Anticommutation bounds for the Kitaev model in a field on a ring of 4 with a dangling site on each vertex

With Pauli matrices X, Y, Z on 8 sites, H is the sum of
−2XᵢXⱼ on i–j = 1–4, 2–3
−YᵢYⱼ on i–j = 1–5, 2–6, 3–4
−3ZᵢZⱼ on i–j = 1–2, 3–7, 4–8
−Zᵢ on every site
Bound its lowest eigenvalue E₀.

Bounds, including those on the stars' eigenvalues, are rounded outwards (lower ones down, upper ones up). Percentages come from the printed bounds.

The 16 terms alone give E₀ ≥ −2×2 − 11×1 − 3×3 = −24. If strings P anticommute in pairs, (Σ cP)² = Σ c². Split H into such groups, and add up their minima:
  −2X₁X₄ − Y₁Y₅ − 3Z₁Z₂ ≥ −√14
  −2X₂X₃ − Y₃Y₄ − 3Z₃Z₇ ≥ −√14
  −Y₂Y₆ − Z₆ ≥ −√2
  the 8 terms left, one by one, ≥ −10
So E₀ ≥ −2×√14 − √2 − 3 − 7×1 ≥ −18.898.

Halving some terms between two groups does better:
  −X₁X₄ − Y₁Y₅ − 3Z₁Z₂ ≥ −√11
  −X₁X₄ − 0.5Y₃Y₄ − 3Z₄Z₈ ≥ −√10.25
  −X₂X₃ − 0.5Y₂Y₆ − Z₂ ≥ −1.5
  −X₂X₃ − 0.5Y₃Y₄ − 3Z₃Z₇ ≥ −√10.25
  −0.5Y₂Y₆ − Z₆ ≥ −√1.25
  the 6 terms left, one by one, ≥ −6
So E₀ ≥ −√11 − 2×√10.25 − 1.5 − √1.25 − 6×1 ≥ −18.338.

Or split H into stars, each with the field on a site and half of each of its bonds. Their lowest eigenvalues are at least −2.739 for {1,2,3,4}, −1.119 for {5,6} and −2.5 for {7,8}, so E₀ ≥ −18.194.

From above, take a stabilizer state with Z₁ = Z₂ = Z₃ = Z₄ = Z₅ = Z₆ = Z₇ = Z₈ = +1. Then Z₁Z₂ = Z₁·Z₂ = +1, Z₃Z₇ = Z₃·Z₇ = +1 and Z₄Z₈ = Z₄·Z₈ = +1. The other 5 terms average 0, as each anticommutes with one of these (X₁X₄ with Z₁, X₂X₃ with Z₂, Y₁Y₅ with Z₁, Y₂Y₆ with Z₂, Y₃Y₄ with Z₃). So E₀ ≤ −3×3 − 8×1 = −17.

Diagonalization certifies −17.75541 ≤ E₀ ≤ −17.75540. Relative to that upper bound, the groups are 3.3% off, the stars 2.5% and the stabilizer state 4.3%. A moment bound minimizes ⟨H⟩ requiring only ⟨O†O⟩ ≥ 0, for O in the span of 1 and:
  the 24 single Paulis (38 moments after symmetry): E₀ ≥ −18.907, 6.5% off
  the 16 terms, knowing only which anticommute (Lovász): E₀ ≥ −17.933, 1.0% off
  the terms, with their true products (57 moments): E₀ ≥ −17.826, 0.40% off
  + all strings on a site or bond (225 moments, 0.1 s): E₀ ≥ −17.75566, 0.0015% off
  + products of touching terms (270 moments, 0.1 s): E₀ ≥ −17.75542, <0.001% off
  + products of any two terms (649 moments, 1 s): E₀ ≥ −17.75541, <0.001% off

Uncertified means of each type of term:
term | Lovász | last relaxation | a ground state
XX | 0.289 | 0.244 | 0.244
YY | 0.217 | 0.172 | 0.172
ZZ | 0.940 | 0.943 | 0.943
Z | 0.959 | 0.972 | 0.972